A strict-correlation bound on the ground state of three electrons hopping on 10 sites of a triangular lattice

A finite lattice model has three spin-polarized electrons, at most one per site. Along two unit vectors at 60°, the sites are A (2,0), B (1,1), C (2,1), D (3,1), E (0,2), F (1,2), G (2,2), H (3,2), J (0,3), K (1,3):

    A
   B C D
  E F G H
   J K

The Coulomb pair energy 60/r is rounded to w = 60, 35, 30, 23, 20 at squared distances r² = 1, 3, 4, 7, 9. A uniform field, adding 3 per unit of the first coordinate, gives the rounded site energies v = A 6, B 3, C 6, D 9, E 0, F 3, G 6, H 9, J 0, K 3. With n_i counting the particles on site i, the Hamiltonian is Ĥ = T + Σ v_i n_i + W, where W is the total repulsion and T hops with amplitude −t = −15 along the bonds AB, AC, BC, BE, BF, CD, CF, CG, DG, DH, EF, EJ, FG, FJ, FK, GH, GK, JK. E₀ is its lowest eigenvalue.

Bounds are rounded outwards (lower ones down, upper ones up). Gaps come from the printed numbers.

The pair energies are
   B  C  D  E  F  G  H  J  K
A 60 60 35 30 35 30 23 23 23
B    60 30 60 60 35 23 35 30
C       60 35 60 60 35 30 35
D          23 35 60 60 23 30
E             60 30 20 60 35
F                60 30 60 60
G                   60 35 60
H                      23 35
J                         60

Upper bounds. Without hopping, the best configuration (list of occupied sites) is AHJ, with repulsion 23 + 23 + 23 = 69 and site energy 15, so E₀ ≤ 84. A trial vector from diagonalizing 120 states gives E₀ ≤ 4.40, with ⟨n⟩ = A 0.47, B 0.32, C 0.19, D 0.29, E 0.23, F 0.17, G 0.23, H 0.43, J 0.47, K 0.20. Gaps are relative to the 79.60 that hopping gains.

Lower bounds. For any potential u, Ĥ = (T + Σ (v_i + u_i) n_i) + (W − Σ u_i n_i). The first part describes free fermions, and is at least the sum of its lowest filled levels, which are rounded down here. The second is classical, and is at least its minimum over the 120 configurations.
1. Take u = 0. The filled levels sum to −56.25 − 25.76 − 20.12 = −102.13. The classical minimum is 69, at AHJ. So E₀ ≥ −33.13 (gap 47%).
2. Take u = −v, which leaves bare hopping. The filled levels sum to −60.18 − 30.76 − 24.28 = −115.22. The classical minimum is 69 + 15 = 84, at AHJ. So E₀ ≥ −31.22 (gap 45%).
3. Take the mean field of the trial occupations, Σ_{j≠i} w_ij ⟨n_j⟩, rounded and shifted: u = (2, 29, 49, 21, 24, 54, 41, 0, 4, 27). The filled levels sum to −26.18 − 8.76 − 4.20 = −39.14. The classical minimum is 105 − 100 = 5, at CEK. So E₀ ≥ −34.14 (gap 48%).
4. Maximize over u, which is Kohn–Sham theory with the strictly correlated functional, and round: u = (3, 19, 26, 7, 15, 36, 23, 0, 13, 15). The filled levels sum to −35.46 − 13.71 − 7.27 = −56.44. The classical minimum is 90 − 41 = 49, at AEG (tied with AFH, AGJ, BDJ, BDK, BHJ, CEH, CEK and CHJ). So E₀ ≥ −7.44 (gap 15%).

Before u is rounded, mixtures of the free ground states and of the classical minima share one density, A 0.45, B 0.32, C 0.23, D 0.32, E 0.25, F 0.20, G 0.25, H 0.36, J 0.38, K 0.24 (uncertified). The determinant of the filled levels is itself a trial state, with energy at most 6.9. The gap of 11.84 has two sources: the trial vector lies 1.92 above step 4's sum of levels and 9.92 above its classical minimum. Eight of the vector's likeliest configurations are
configuration | repulsion W | Σu | W − Σu above its minimum | probability
AHJ | 23 + 23 + 23 = 69 | 16 | 4 | 0.077
BHJ | 23 + 35 + 23 = 81 | 32 | 0 | 0.062
ADJ | 35 + 23 + 23 = 81 | 23 | 9 | 0.053
AGJ | 30 + 23 + 35 = 88 | 39 | 0 | 0.050
BDJ | 30 + 35 + 23 = 88 | 39 | 0 | 0.049
AEH | 30 + 23 + 20 = 73 | 18 | 6 | 0.042
CHJ | 35 + 30 + 23 = 88 | 39 | 0 | 0.039
AFH | 35 + 23 + 30 = 88 | 39 | 0 | 0.039

Changing the hopping, with u optimized anew and each gap relative to that hopping's gain:
t | E₀ ≥, with u = 0 | E₀ ≥, best u | E₀ ≤ | gap
1 | 69.1 | 83.085 | 83.304 | 31%
3 | 57.2 | 75.84 | 78.10 | 38%
10 | 5.0 | 29.49 | 38.99 | 21%
15 | −33.2 | −7.44 | 4.40 | 15%
30 | −148.2 | −119.52 | −106.17 | 7.0%
100 | −685.6 | −654.04 | −639.92 | 2.0%